He₂³⁺ at a bond length of 1.5, lowest πu state: bounding the mean distance from a nucleus from both sides by a moment bootstrap

An electron moves around two fixed nuclei on the z axis: A, of charge 2, at z = −0.75, and B, of charge 2, at z = 0.75. Its distances are a from A and b from B. E is the lowest level with angular momentum 1 about the z axis. In atomic units, without the constant Coulomb energy between A and B,
  H = −∇²/2 + V, with V = −2/a − 2/b.
Take it as known from a trial state that E ≤ −1.54577. The trial state's other means are not bounds, however. The task is to bound the mean distance from a nucleus in the exact state, without a basis set.

The configurations are |a − b| ≤ 1.5 ≤ a + b. Let c = (a² + b² − 2.25)/(2ab), the cosine of the angle between the directions to A and B. The lowest state is unique and has no nodes beyond those that its symmetry forces, so it is χ times a function of a and b that is symmetric in a and b, where χ = x + iy. As ∇²χ = 0, ∇²(χf) = χΔf, where Δf = ∇²f + 2∇χ·∇f/χ. Then
  |∇a|² = 1, |∇b|² = 1, ∇a·∇b = c, Δa = 4/a, Δb = 4/b.
The quantity to bound is the mean of O = a/2 + b/2. In the trial state, which comes from a large variational calculation, this mean is about 1.814 (computed).

Let ψ be the lowest state, ⟨X⟩ the mean of X with weight |ψ|², and g = ∇ ln(ψ/χ). For any function f, ⟨f(H − E)⟩ = 0, which after integrating by parts reads
  ⟨f|g|²/2 + f(V − E) − Δf/4⟩ = 0.
For any vector field Y, integrating by parts gives
  ⟨Y·g + div Y/2⟩ = 0,
where div includes the weight |χ|², so that div(h∇v) = ∇h·∇v + hΔv. Here Y and ∇f must stay bounded near the charges, have no jumps, and grow at most like a power, so that no boundary term is left. The bootstrap keeps a few of these identities, forgets that they come from a wave function, and allows any probability distribution of the configuration and of g that satisfies them. The bound is the most extreme mean of any allowed distribution. An identity that this distribution already satisfies can't improve it alone. One that it violates may not either, if other distributions tie with it. To prove a bound, add the identities with multipliers, so that f and Y become sums. Completing the square in g gives
  ⟨f(V − E) − Δf/4 + div Y/2 − |Y|²/(2f)⟩ ≤ 0, provided that f ≥ 0.
As f ≥ 0, this stays true with E raised to −1.54577. Call the function in these brackets U. Then if O + U ≥ C everywhere, ⟨O⟩ ≥ C, and if O − U ≤ C everywhere, ⟨O⟩ ≤ C. “Proved” means that this was verified rigorously for all configurations by Bernstein subdivision. Proved bounds are rounded outwards. Limits are for ε → 0⁺, and a vanishing probability can still add to a mean that is large there. The distributions are rounded, so they meet even the kept identities only to within about 3% of their terms.

Each round scans a list of 16 simple identities for single additions, taking each f with its matching Y. It also looks for groups, by adding all the identities up to some degree and, if they gain, dropping the least useful in turn. It sets aside additions that gain too little, are numerically doubtful, or would bring more than 6 new identities or 14 in all. Of the rest it keeps the one with the largest estimate of ln(old gap/new gap)/(n + 1), even if another has a better bound. Here n is the number of identities added, and the gap is to the trial state's mean of O. Any other additions shown are picked afterwards, and only if their bounds are worse and don't nearly tie. The tests on the distributions also come afterwards, and play no part in the choice.

First the lower bound. Start with (1) and (2):
  (1) f = 1: ⟨|g|²⟩/2 − 2⟨1/a⟩ − 2⟨1/b⟩ − E = 0.
  (2) Y = ∇a + ∇b: ⟨∇a·g⟩ + ⟨∇b·g⟩ + 2⟨1/a⟩ + 2⟨1/b⟩ = 0.
With f = 0.2 and Y = 0.3∇a + 0.3∇b, ⟨O⟩ ≥ 1.15 is proved.
The allowed distribution with the smallest ⟨O⟩ is about this one (computed), which no wave function has:
  probability 1 at a = 1.91, b = 0.41 (on the axis, on the side of B), with g = −1.5∇a − 1.5∇b

Round 1. Some of the candidate identities, tested on this distribution with E = −1.54577:
  (3) f = a² + b²: ⟨(a² + b²)|g|²⟩/2 − 5 − 2⟨a²/b⟩ − 2⟨a⟩ − 2⟨b²/a⟩ − 2⟨b⟩ − E⟨a² + b²⟩ = 0.
    Here the left side is 17.2 − 5.0 − 17.8 − 3.8 − 0.2 − 0.8 + 5.9 ≈ −4.5.
  (4) Y = a²∇b + b²∇a: ⟨b²∇a·g⟩ + ⟨a²∇b·g⟩ + 2⟨a²/b⟩ + 2⟨b²/a⟩ + ⟨ac⟩ + ⟨bc⟩ = 0.
    Here the left side is −0.5 − 10.9 + 17.8 + 0.2 + 1.9 + 0.4 ≈ 8.9.
  (5) Y = a²∇a + b²∇b: ⟨a²∇a·g⟩ + ⟨b²∇b·g⟩ + 3⟨a⟩ + 3⟨b⟩ = 0.
    Here the left side is −10.9 − 0.5 + 5.7 + 1.2 ≈ −4.5.
  (6) f = a + b: ⟨(a + b)|g|²⟩/2 − ⟨1/a⟩ − ⟨1/b⟩ − 4 − 2⟨a/b⟩ − 2⟨b/a⟩ − E⟨a + b⟩ = 0.
    Here the left side is 10.4 − 0.5 − 2.4 − 4.0 − 9.3 − 0.4 + 3.6 ≈ −2.6.
  (7) Y = a∇b + b∇a: ⟨b∇a·g⟩ + ⟨a∇b·g⟩ + 2⟨a/b⟩ + 2⟨b/a⟩ + ⟨c⟩ = 0.
    Here the left side is −1.23 − 5.73 + 9.32 + 0.43 + 1.00 ≈ 3.79.
  (8) f = ab: ⟨ab|g|²⟩/2 − ⟨a/b⟩ − ⟨b/a⟩ − 2⟨a⟩ − 2⟨b⟩ − ⟨c⟩/2 − E⟨ab⟩ = 0.
    Here the left side is 3.52 − 4.66 − 0.21 − 3.82 − 0.82 − 0.50 + 1.21 ≈ −5.28.
  (9) Y = ab∇a + ab∇b: ⟨ab∇a·g⟩ + ⟨ab∇b·g⟩ + ⟨a(5 + c)⟩/2 + ⟨b(5 + c)⟩/2 = 0.
    Here the left side is −2.35 − 2.35 + 5.73 + 1.23 ≈ 2.26.
Adding identities to those kept so far would give (computed):
  (3), (4) and (5): ⟨O⟩ ≥ 1.45
  (6) and (7): ⟨O⟩ ≥ 1.55
  (8) and (9): no gain (meaning under about 1% of what is left to gain)
Keep (6) and (7). Leaving one of them out would give, for example (computed):
  (6) alone: no gain
With f = 1.31 + 0.22a + 0.22b and Y = (1.1 + 0.6b)∇a + (1.1 + 0.6a)∇b, ⟨O⟩ ≥ 1.54 is proved.
The allowed distribution with the smallest ⟨O⟩ is about this one (computed), which no wave function has:
  probability 0.57 at a = 2.59, b = 1.09 (on the axis, on the side of B), with g = −0.828∇a − 1.25∇b
  probability 0.43 at a = 1.03, b = 1.03 (in the midplane), with g = −0.974∇a − 0.974∇b
  probability 0.051ε at a = 1/ε + 1.5, b = 1/ε (far away, on the axis, on the side of B), with g = −1.36∇a − 1.36∇b

Round 2. Some of the candidate identities, tested on this distribution with E = −1.54577:
  (8) as above.
    Here the left side tends to +∞.
  (9) as above.
    Here the left side tends to −∞.
  (3) as above.
    Here the left side tends to +∞.
  (4) as above.
    Here the left side tends to −∞.
  (10) Y = a∇a + b∇b: ⟨a∇a·g⟩ + ⟨b∇b·g⟩ + 5 = 0.
    Here the left side is −3.61 − 1.84 + 5.00 ≈ −0.45.
  (11) f = a³ + b³: ⟨(a³ + b³)|g|²⟩/2 − 9⟨a⟩/2 − 9⟨b⟩/2 − 2⟨a³/b⟩ − 2⟨a²⟩ − 2⟨b³/a⟩ − 2⟨b²⟩ − E⟨a³ + b³⟩ = 0.
    Here the left side tends to +∞.
  (12) Y = a³∇b + b³∇a: ⟨b³∇a·g⟩ + ⟨a³∇b·g⟩ + 2⟨a³/b⟩ + 2⟨b³/a⟩ + 3⟨a²c⟩/2 + 3⟨b²c⟩/2 = 0.
    Here the left side tends to −∞.
  (13) Y = a³∇a + b³∇b: ⟨a³∇a·g⟩ + ⟨b³∇b·g⟩ + 7⟨a²⟩/2 + 7⟨b²⟩/2 = 0.
    Here the left side tends to −∞.
  (5) as above.
    Here the left side tends to −∞.
Adding identities to those kept so far would give (computed):
  (8) and (9): ⟨O⟩ ≥ 1.551
  (10): ⟨O⟩ ≥ 1.593
  (11), (12) and (13): ⟨O⟩ ≥ 1.660
  (3), (4) and (5): ⟨O⟩ ≥ 1.690
Keep (3), (4) and (5). Leaving one of them out would give, for example (computed):
  (3) and (4) alone: ⟨O⟩ ≥ 1.649
  (3) and (5) alone: ⟨O⟩ ≥ 1.650
With f = 4.02 + 0.12a + 0.12b + 0.012a² + 0.012b² and Y = (3 + 0.7b − 0.13a² + 0.11b²)∇a + (3 + 0.7a + 0.11a² − 0.13b²)∇b, ⟨O⟩ ≥ 1.685 is proved.
The allowed distribution with the smallest ⟨O⟩ is about this one (computed), which no wave function has:
  probability 0.46 at a = 1.62, b = 0.73 (on the side of B), with g = −0.744∇a − ∇b
  probability 0.37 at a = 2.4, b = 2.4 (in the midplane), with g = −0.964∇a − 0.964∇b
  probability 0.17 at a = 1.53, b = 1.53 (in the midplane), with g = −0.906∇a − 0.906∇b
  probability 0.021ε² at a = 1/ε + 1.5, b = 1/ε (far away, on the axis, on the side of B), with g = 0.833∇a + 0.833∇b

Round 3. Some of the candidate identities, tested on this distribution with E = −1.54577:
  (10) as above.
    Here the left side is −2.74 − 2.33 + 5.00 ≈ −0.07.
  (8) as above.
    Here the left side is 4.68 − 1.56 − 0.75 − 3.79 − 2.97 − 0.28 + 4.78 ≈ 0.11.
  (9) as above.
    Here the left side is −4.83 − 4.92 + 5.30 + 4.20 ≈ −0.25.
Adding identities to those kept so far would give (computed):
  (10): ⟨O⟩ ≥ 1.767
  (8) and (9): ⟨O⟩ ≥ 1.716
  (9): ⟨O⟩ ≥ 1.714
Keep (10). With f = 7.955 − 1.08a − 1.08b + 0.08a² + 0.08b² and Y = (5.4 − 1.6a + 0.7b + 0.14a² − 0.13b²)∇a + (5.4 + 0.7a − 1.6b − 0.13a² + 0.14b²)∇b, ⟨O⟩ ≥ 1.765 is proved.
The allowed distribution with the smallest ⟨O⟩ is about this one (computed), which no wave function has:
  probability 0.58 at a = 1.63, b = 0.92 (on the side of B), with g = −0.675∇a − 0.883∇b
  probability 0.42 at a = 2.8, b = 2.1 (on the side of B), with g = −0.8∇a − 0.988∇b

Round 4. Some of the candidate identities, tested on this distribution with E = −1.54577:
  (8) as above.
    Here the left side is 4.41 − 1.59 − 0.64 − 4.24 − 2.83 − 0.30 + 5.16 ≈ −0.03.
  (14) f = a²b + ab²: ⟨(a²b + ab²)|g|²⟩/2 − ⟨a²/b⟩ − 5⟨a⟩/2 − ⟨b²/a⟩ − 5⟨b⟩/2 − 2⟨a²⟩ − 4⟨ab⟩ − ⟨ac⟩ − 2⟨b²⟩ − ⟨bc⟩ − E⟨a²b + ab²⟩ = 0.
    Here the left side is 19.8 − 3.2 − 5.3 − 1.0 − 3.5 − 9.7 − 13.4 − 1.4 − 4.7 − 1.0 + 22.1 ≈ −1.3.
  (15) Y = a²b∇b + ab²∇a: ⟨ab²∇a·g⟩ + ⟨a²b∇b·g⟩ + 5⟨a²⟩/2 + 5⟨b²⟩/2 + 2⟨abc⟩ = 0.
    Here the left side is −9.3 − 13.2 + 12.1 + 5.9 + 4.9 ≈ 0.4.
  (9) as above.
    Here the left side is −4.96 − 5.13 + 6.00 + 4.03 ≈ −0.06.
  (16) Y = a²b∇a + ab²∇b: ⟨a²b∇a·g⟩ + ⟨ab²∇b·g⟩ + 6⟨ab⟩ + ⟨a²c⟩/2 + ⟨b²c⟩/2 = 0.
    Here the left side is −12.8 − 9.6 + 20.0 + 1.7 + 0.9 ≈ 0.2.
Adding identities to those kept so far would give (computed):
  (8), (9), (14) and (15): ⟨O⟩ ≥ 1.791
  (14), (15) and (16): ⟨O⟩ ≥ 1.776
  (8) and (9): ⟨O⟩ ≥ 1.771
  (9): no gain
Keep (8), (9), (14) and (15). Leaving one of them out would give, for example (computed):
  (8), (14) and (15) alone: ⟨O⟩ ≥ 1.774
  (8), (9) and (14) alone: ⟨O⟩ ≥ 1.771
With f = 7.222 + 0.98a + 0.98b − 0.292a² − 0.87ab − 0.292b² + 0.0854a²b + 0.0854ab² and Y = (5.52 − 0.1a + 2b − 0.15a² − 0.9ab − 0.2b² + 0.15ab²)∇a + (5.52 + 2a − 0.1b − 0.2a² − 0.9ab − 0.15b² + 0.15a²b)∇b, ⟨O⟩ ≥ 1.79 is proved.

Now the upper bound. Start with (1) and (2).
No bound is found with these alone, so the search first adds (6) and (7).
With f = 0.126 + 0.72a + 0.72b and Y = (0.5 + 0.9b)∇a + (0.5 + 0.9a)∇b, ⟨O⟩ ≤ 1.893 is proved.
The allowed distribution with the largest ⟨O⟩ is about this one (computed), which no wave function has:
  probability 0.58 at a = 3.2, b = 1.7 (on the axis, on the side of B), with g = −0.556∇a − 0.925∇b
  probability 0.42 at a = 1.13, b = 1.13 (in the midplane), with g = −0.865∇a − 0.865∇b

Round 1. Some of the candidate identities, tested on this distribution with E = −1.54577:
  (3) as above.
    Here the left side is 9.2 − 5.0 − 7.9 − 4.7 − 2.0 − 2.9 + 13.4 ≈ 0.1.
  (4) as above.
    Here the left side is −3.00 − 9.32 + 7.94 + 2.00 + 1.91 + 1.04 ≈ 0.57.
  (5) as above.
    Here the left side is −9.32 − 3.00 + 6.99 + 4.38 ≈ −0.95.
  (10) as above.
    Here the left side is −3.21 − 1.92 + 5.00 ≈ −0.13.
Adding identities to those kept so far would give (computed):
  (3), (4) and (5): ⟨O⟩ ≤ 1.826
  (10): ⟨O⟩ ≤ 1.879
Keep (3), (4) and (5). Leaving one of them out would give, for example (computed):
  (3) and (4) alone: ⟨O⟩ ≤ 1.827
  (3) and (5) alone: ⟨O⟩ ≤ 1.883
With f = 2.021 + 0.436a + 0.436b + 0.13a² + 0.13b² and Y = (1.71 + 0.7b + 0.015a² + 0.19b²)∇a + (1.71 + 0.7a + 0.19a² + 0.015b²)∇b, ⟨O⟩ ≤ 1.826 is proved.
The allowed distribution with the largest ⟨O⟩ is about this one (computed), which no wave function has:
  probability 0.6 at a = 1.58, b = 1.05 (on the side of B), with g = −0.74∇a − 0.91∇b
  probability 0.4 at a = 3.06, b = 2.11 (on the side of B), with g = −0.687∇a − 0.939∇b
  probability 0.04ε at a = 1.5 + ε, b = ε (at B), with g = −0.588∇a − 1.07∇b

Round 2. Some of the candidate identities, tested on this distribution with E = −1.54577:
  (11) as above.
    Here the left side is 22.0 − 9.8 − 6.6 − 15.6 − 10.5 − 3.3 − 4.9 + 28.3 ≈ −0.4.
  (13) as above.
    Here the left side is −20.1 − 6.7 + 18.4 + 8.5 ≈ 0.1.
  (14) as above.
    Here the left side is 19.3 − 3.3 − 5.4 − 1.0 − 3.7 − 10.5 − 14.3 − 1.5 − 4.9 − 1.0 + 24.7 ≈ −1.6.
  (15) as above.
    Here the left side is −9.5 − 14.2 + 13.1 + 6.1 + 5.4 ≈ 0.9.
  (16) as above.
    Here the left side is −13.8 − 9.7 + 21.5 + 2.0 + 0.9 ≈ 0.9.
  (10) as above.
    Here the left side is −2.92 − 2.07 + 5.00 ≈ 0.01.
  (9) as above.
    Here the left side is −5.05 − 5.22 + 6.17 + 4.19 ≈ 0.09.
  (12) as above.
    Here the left side is −6.5 − 20.7 + 15.6 + 3.3 + 5.9 + 2.8 ≈ 0.4.
  (8) as above.
    Here the left side is 4.20 − 1.54 − 0.67 − 4.34 − 2.95 − 0.30 + 5.53 ≈ −0.07.
Adding identities to those kept so far would give (computed):
  (14), (15) and (16): ⟨O⟩ ≤ 1.8184
  (10): ⟨O⟩ ≤ 1.8251
  (9): ⟨O⟩ ≤ 1.8203
  (11), (12) and (13): ⟨O⟩ ≤ 1.8168
  (8) and (9): ⟨O⟩ ≤ 1.8192
Keep (11), (12) and (13). Leaving one of them out would give, for example (computed):
  (11) and (13) alone: no gain
  (11) and (12) alone: ⟨O⟩ ≤ 1.8174
With f = 0.3069 + 0.32a + 0.32b + 0.1245a² + 0.1245b² + 0.0131a³ + 0.0131b³ and Y = (0.408 + 0.376b + 0.144a² + 0.09b² − 0.01a³ + 0.033b³)∇a + (0.408 + 0.376a + 0.09a² + 0.144b² + 0.033a³ − 0.01b³)∇b, ⟨O⟩ ≤ 1.8169 is proved.
The allowed distribution with the largest ⟨O⟩ is about this one (computed), which no wave function has:
  probability 0.467 at a = 2.3, b = 2.3 (in the midplane), with g = −0.817∇a − 0.817∇b
  probability 0.41 at a = 1.46, b = 0.9 (on the side of B), with g = −0.757∇a − 0.92∇b
  probability 0.089 at a = 2.27, b = 0.77 (on the axis, on the side of B), with g = −0.646∇a − 1.02∇b
  probability 0.034 at a = 4.5, b = 3 (on the axis, on the side of B), with g = −0.664∇a − 1.01∇b
  probability 0.054ε³ at a = 1/ε + 1.5, b = 1/ε (far away, on the axis, on the side of B), with g = −0.878∇a − 0.878∇b

Round 3. Some of the candidate identities, tested on this distribution with E = −1.54577:
  (14) as above.
    Here the left side is 20.3 − 2.9 − 5.1 − 1.4 − 4.0 − 9.0 − 14.5 − 1.4 − 6.3 − 1.1 + 25.8 ≈ 0.4.
  (15) as above.
    Here the left side is −11.4 − 13.3 + 11.2 + 7.9 + 5.4 ≈ −0.2.
  (10) as above.
    Here the left side is −2.76 − 2.27 + 5.00 ≈ −0.03.
  (9) as above.
    Here the left side is −5.17 − 5.24 + 5.75 + 4.59 ≈ −0.07.
  (16) as above.
    Here the left side is −13.2 − 11.4 + 21.7 + 1.7 + 1.2 ≈ 0.0.
  (8) as above.
    Here the left side is 4.29 − 1.45 − 0.77 − 4.06 − 3.23 − 0.30 + 5.60 ≈ 0.08.
Adding identities to those kept so far would give (computed):
  (10): ⟨O⟩ ≤ 1.81670
  (9): ⟨O⟩ ≤ 1.81635
  (14), (15) and (16): ⟨O⟩ ≤ 1.81510
  (8) and (9): ⟨O⟩ ≤ 1.81614
Keep (14), (15) and (16). Leaving one of them out would give, for example (computed):
  (14) and (15) alone: ⟨O⟩ ≤ 1.81531
  (14) and (16) alone: ⟨O⟩ ≤ 1.81526
With f = 0.02162 + 0.27171a + 0.27171b + 0.09915a² + 0.09915b² + 0.011a³ + 0.0156a²b + 0.0156ab² + 0.011b³ and Y = (0.1773 + 0.254b + 0.12a² + 0.093b² − 0.01a³ + 0.01a²b + 0.023ab² + 0.023b³)∇a + (0.1773 + 0.254a + 0.093a² + 0.12b² + 0.023a³ + 0.023a²b + 0.01ab² − 0.01b³)∇b, ⟨O⟩ ≤ 1.81515 is proved.
The allowed distribution with the largest ⟨O⟩ is about this one (computed), which no wave function has:
  probability 0.466 at a = 2.45, b = 1.62 (on the side of B), with g = −0.716∇a − 0.923∇b
  probability 0.31 at a = 1.4, b = 1.4 (in the midplane), with g = −0.817∇a − 0.817∇b
  probability 0.11 at a = 1.36, b = 0.56 (on the side of B), with g = −0.703∇a − 1.01∇b
  probability 0.092 at a = 3.6, b = 3.1 (on the side of B), with g = −0.793∇a − 0.903∇b
  probability 0.022 at a = 2, b = 0.5 (on the axis, on the side of B), with g = −0.609∇a − 1.06∇b

Round 4. Some of the candidate identities, tested on this distribution with E = −1.54577:
  (8) as above.
    Here the left side is 4.32 − 1.48 − 0.75 − 4.20 − 3.09 − 0.30 + 5.55 ≈ 0.05.
  (9) as above.
    Here the left side is −5.15 − 5.27 + 5.97 + 4.40 ≈ −0.05.
  (10) as above.
    Here the left side is −2.87 − 2.18 + 5.00 ≈ −0.05.
Adding identities to those kept so far would give (computed):
  (8) and (9): ⟨O⟩ ≤ 1.81495
  (10): ⟨O⟩ ≤ 1.81479
  (9): ⟨O⟩ ≤ 1.81506
Keep (10). With f = 0.06695 + 0.15478a + 0.15478b + 0.13232a² + 0.13232b² + 0.0111a³ + 0.014a²b + 0.014ab² + 0.0111b³ and Y = (0.163 − 0.07a + 0.163b + 0.1634a² + 0.1b² − 0.015a³ + 0.016a²b + 0.014ab² + 0.029b³)∇a + (0.163 + 0.163a − 0.07b + 0.1a² + 0.1634b² + 0.029a³ + 0.014a²b + 0.016ab² − 0.015b³)∇b, ⟨O⟩ ≤ 1.81482 is proved.

Together, 1.79 ≤ ⟨O⟩ ≤ 1.81482.